From density inequalities to an energy bound: Sn¹¹⁺

Sn¹¹⁺ (yttrium-like tin) has 39 electrons and a fixed nucleus, with H = Σᵢ(−½∇ᵢ² − 50/rᵢ) + W (continuum, nonrelativistic, atomic units), where W sums 1/rᵢⱼ over 741 pairs. A state with density ρ has kinetic energy T ≥ K∫ρ^(5/3) with K = 2.235 (Lieb–Thirring, with Frank, Hundertmark, Jex and Nam's constant), and ⟨W⟩ ≥ D(ρ) − C∫ρ^(4/3) with C = 1.68 (Lieb–Oxford), where D is the Hartree energy. Use them to bound Sn¹¹⁺'s lowest energy E.

Bounds are rounded outwards (lower ones down, upper ones up). Gaps and percentages come from the printed numbers.

The Hartree–Fock determinant [Kr] 4d³ ⁴F gives E ≤ −5983. It has T = 5984 against K∫ρ^(5/3) = 4408, and a repulsion 151 below its Hartree energy against the allowance C∫ρ^(4/3) = 327 (ρ spherically averaged). So Lieb–Thirring gives away 1576, or 26% of T, and Lieb–Oxford 176.

Without W, Lieb–Thirring gives E ≥ −1.471 × 50² × 39^(1/3) ≥ −12472, where the exact shells give −50²(2/2 + 8/8 + 18/18 + 11/32) ≥ −8360. To keep W, use D(ρ) ≥ ∫Vρ − D(σ), which drops D(ρ − σ) ≥ 0. Here σ is a sum of Gaussians of charges q and radii a, with the potential V = Σq erf(r/a)/r. Then E ≥ 39μ − D(σ) + ∫min[Kρ^(5/3) − Cρ^(4/3) − (50/r − V + μ)ρ], minimized over ρ at each point. With (q, a) = (0.7, 0.0086), (4.1, 0.041), (12.7, 0.13), (21.4, 0.37) and μ = −12, E ≥ −9493. That is still 1133 below the bare shells.

Instead, apply Lieb–Thirring only to a share ε of T, just to tame the concave term, and keep the rest exact. As f(ρ) = εKρ^(5/3) − Cρ^(4/3) ≥ −C²ρ/(4εK), that costs about εT + 39C²/(4εK) = 5984ε + 12.3/ε, which suggests ε ≈ 0.045. The full bound is best at ε = 0.044, which leaves 39 electrons in h = −0.478∇² − 50/r + V − C²/(0.176K), a shift of about 7.18. Then (q, a) = (1.3, 0.018), (6.1, 0.074), (17.5, 0.24), (14, 0.67) gives D(σ) ≤ 2129.65 (the unrounded sum of self-energies near 37.5, 201, 509, 117 and cross terms near 117, 107, 30.6, 480, 143, 388) and, per electron, the lower bounds 1s² −1073.28, 2s² −168.78, 2p⁶ −158.12, 3s² −43.44, 3p⁶ −39.22, 3d¹⁰ −31.52, 4s² −18.48, 4p⁶ −17.04, 4d³ −14.60, so E ≥ −4253.24 − 2129.65 ≥ −6383.

A better line under f is a tangent to its convex envelope g, taken at the local value of σ: f(ρ) ≥ g(σ) + g′(σ)(ρ − σ). For ε = 0.063, g = f above ρ = (C/(2εK))³ = 212, where the determinant has about 9.7 electrons. Now h = −0.4685∇² − 50/r + V + g′(σ), with (q, a) = (0.18, 0.0091), (1.3, 0.021), (5.8, 0.076), (17.3, 0.23), (14.6, 0.67). The tables give its terms at a few radii (adding V's parts as rounded), and then its filled levels beside the unscreened ones.

r | σ | V | g′(σ)
0.02 | 13000 | 9 + 53 + 84 + 85 + 25 = 256 | 77.1
0.05 | 1880 | 4 + 26 + 75 + 84 + 25 = 214 | 8.10
0.1 | 640 | 2 + 13 + 54 + 80 + 24 = 173 | −1.88
0.2 | 130 | 0.9 + 6.5 + 29.0 + 67.6 + 23.9 = 127.9 | −5.01
0.5 | 7.26 | 0.4 + 2.6 + 11.6 + 34.5 + 20.7 = 69.8 | −5.01
1 | 0.94 | 0.2 + 1.3 + 5.8 + 17.3 + 14.1 = 38.7 | −5.01
2 | 0.00118 | 0.09 + 0.65 + 2.90 + 8.65 + 7.30 = 19.59 | −5.01

subshell | electrons | −50²/(1.874n²) | determinant's orbital energy | level ≥
1s | 2 | −1334 | −1050 | −1020.44
2s | 2 | −334 | −165 | −162.57
2p | 6 | −334 | −155 | −153.75
3s | 2 | −148 | −39.7 | −40.78
3p | 6 | −148 | −35.4 | −36.96
3d | 10 | −148 | −27.3 | −29.73
4s | 2 | −83.4 | −12.8 | −16.12
4p | 6 | −83.4 | −11.1 | −14.77
4d | 3 | −83.4 | −8.64 | −12.41

With D(σ) ≤ 2163.97 (the unrounded sum of self-energies near 1.42, 32.1, 177, 519, 127 and cross terms near 11.5, 15.4, 15.3, 4.43, 108, 110, 31.9, 467, 142, 402) and ∫[σg′(σ) − g(σ)] ≤ 103.96, E ≥ −4047.23 − 2163.97 − 103.96 ≥ −6316. Other shares, with σ refitted, give:

ε | constant shift: E ≥ | tangent: E ≥ | gain
0.02 | −6569 | −6565 | 4
0.03 | −6426 | −6408 | 18
0.1 | −6606 | −6348 | 258
0.3 | −8376 | −6704 | 1672

Evaluating each step in the determinant splits the gap (uncertified):

step | constant, ε = 0.044 | tangent, ε = 0.063
Lieb–Oxford | 176 | 176
Lieb–Thirring on εT | 69 | 99
replacing f by a line | 147 | 52
D(ρ − σ) | 1 | 1
the rest (orbital relaxation, mesh and rounding) | 7 | 5

The pointwise, constant and tangent bounds miss the determinant by 59%, 6.7% and 5.6% of its energy. In the last, Lieb–Oxford causes 53% of the gap. The bound −6316 closes 86% of the bare shells' gap. Onsager's smearing, which needs no share of T, gives the best bound, E ≥ −6126. The pointwise, constant and tangent bounds took 1, 1 and 5 seconds, but the constant one started from the σ of Onsager's bound, which took 4.